Is there a gap in a qubit chain with the moves 001 ↔ 100 and 011 ↔ 101?

Each site of an infinite chain has the states |0⟩, |1⟩, and H = Σhᵢ, where hᵢ acts on 3 consecutive sites as P₁ + P₂ + (1/2)P₃, with orthogonal projectors on
P₁: |001⟩ − 3|100⟩
P₂: 2|011⟩ + |101⟩
P₃: |111⟩
Bound Δ, the infimum of the positive spectrum over all finite defects and domain walls between zero-energy states.

All bounds are rounded outwards (lower ones down, upper ones up). The percentage width comes from the printed bounds, as does the percentage after “at least”, which is rounded down.

The moves conserve the count N(1). Up to period 3, the repeating pattern on which no term acts is 0.

Upper bounds. H maps a finite defect in such patterns only to other shapes and positions of it, and any positive level among these is at least Δ (z is the Bloch phase per step, tried at ±1). A search of hundreds of defects for low levels gave this example:
- …000 1 000… only hops, in steps of 2. On it 10H = 10 − 3z − 3z⁻¹. At z = 1 this is 2/5.

On 4 sites, h₁+h₂ splits the strings on which it acts into connected classes:
0001 0100 (and 2 more with this spectrum): [[1,−3], [−3,9]]/10, eigenvalues 0, 1
0011 0101 1001 1100: [[9,4,−3,0], [4,2,0,0], [−3,0,10,−3], [0,0,−3,9]]/10, characteristic polynomial x(x − 1)(100x² − 200x + 83), eigenvalues 0, (10 − √17)/10, 1, (10 + √17)/10
0111 1011 1101: [[13,4,0], [4,10,4], [0,4,2]]/10, characteristic polynomial 50x³ − 125x² + 72x − 1, eigenvalues 0.0142, 0.869, 1.62
1110: 1/2
1111: 1

On 5 sites, h₁+h₂+h₃ has these classes:
00001 00100 10000: [[1,−3,0], [−3,10,−3], [0,−3,9]]/10, eigenvalues 0, 7/10, 13/10
00010 01000: [[1,−3], [−3,9]]/10, eigenvalues 0, 1
00011 00101 01001 01100 10001 10100: [[9,4,−3,0,0,0], [4,3,0,0,−3,0], [−3,0,10,−3,0,0], [0,0,−3,17,0,4], [0,−3,0,0,10,−3], [0,0,0,4,−3,11]]/10, eigenvalues 0, 7/10 (×2), 13/10 (×2), 2
00110 01010 10010 11000: [[9,4,−3,0], [4,2,0,0], [−3,0,10,−3], [0,0,−3,9]]/10, characteristic polynomial x(x − 1)(100x² − 200x + 83), eigenvalues 0, (10 − √17)/10, 1, (10 + √17)/10
00111 01011 01101 10011 10101 11001 11100: [[14,4,0,−3,0,0,0], [4,10,4,0,0,0,0], [0,4,10,0,4,0,0], [−3,0,0,18,4,−3,0], [0,0,4,4,4,0,0], [0,0,0,−3,0,10,−3], [0,0,0,0,0,−3,14]]/10, eigenvalues 0.0667, 0.630, 0.771, 1.17, …
01110 10110 11010: [[13,4,0], [4,10,4], [0,4,2]]/10, characteristic polynomial 50x³ − 125x² + 72x − 1, eigenvalues 0.0142, 0.869, 1.62
01111 10111 11011 11101: [[18,4,0,0], [4,15,4,0], [0,4,10,4], [0,0,4,7]]/10, characteristic polynomial (x − 1)(2x − 3)(50x² − 125x + 39), eigenvalues (25 − √313)/20, 1, 3/2, (25 + √313)/20
11110: 1
11111: 3/2

Lower bounds. Let εₘ be the least nonzero level of m consecutive terms with open ends. Terms more than 2 apart commute, so their products are ≥ 0, and ‖h‖ ≤ 1. Squaring the block and adding its translates, as Knabe did, then gives Δ ≥ (mεₘ − 2²)/(m − 2), which no length below makes positive. More flexibly, a semidefinite program makes Σᵢⱼhᵢhⱼ/(m − |i − j|) − γΣhᵢ/m + Y⊗1 − 1⊗Y ≥ 0 on the block, where Y acts on the excited states of m − 1 terms, within each class of strings that they connect. Over all translates Y cancels and only distant products are missing, so H² ≥ γH and Δ ≥ γ.
m | largest matrix | εₘ ≥ | in the class of | unknowns in Y | γ | seconds
3 | 7 | 0.0142 | 01110 | 17 | fails (≈ −0.27) | 0.03
4 | 13 | 0.0656 | 000111 | 71 | fails (≈ −0.026) | 0.05
5 | 24 | 0.0617 | 0000111 | 269 | 0.360 | 0.2
6 | 46 | 0.0615 | 00000111 | 995 | 0.3953 | 0.7
7 | 86 | 0.0609 | 000000111 | 3687 | 0.399999 | 7
8 | 166 | 0.0609 | 0000000111 | – | not run | 0.1
9 | 314 | 0.0608 | 00000000111 | – | not run | 0.3

What mattered at m = 6. Each version of that inequality is limited by a worst block state (uncertified), whose products at distance 0, 1, … add up to about the best γ, in units of its energy. With Y = 0 it has ≈0, 1, 1, 46, 1, 51% of its energy on successive terms, whereas Y forces equal shares.
version | % of its energy in the leading parts of h | products by distance | γ
Y = 0 | P₁: 46, P₂: 44, P₃: 10 | 0.952, −0.007, −1.332, 0.001, 0.024, ≈0 | none
no products beyond distance 2 | P₂: 56, P₁: 32, P₃: 12 | 0.940, −0.010, −0.783 | 0.147
full | P₁: 68, P₂: 29, P₃: 3 | 0.987, −0.020, −0.672, 0.013, 0.084, 0.003 | 0.3953

So 0.399999 ≤ Δ ≤ 2/5, a width of under 0.001% of the upper bound. The level ε₉ ≤ 0.0609, with ≈0, ≈0, <1, <1, 2, 2, 45, 1, 50% of its energy on successive terms, lies at least 84% below Δ: the ends put it inside the bulk gap.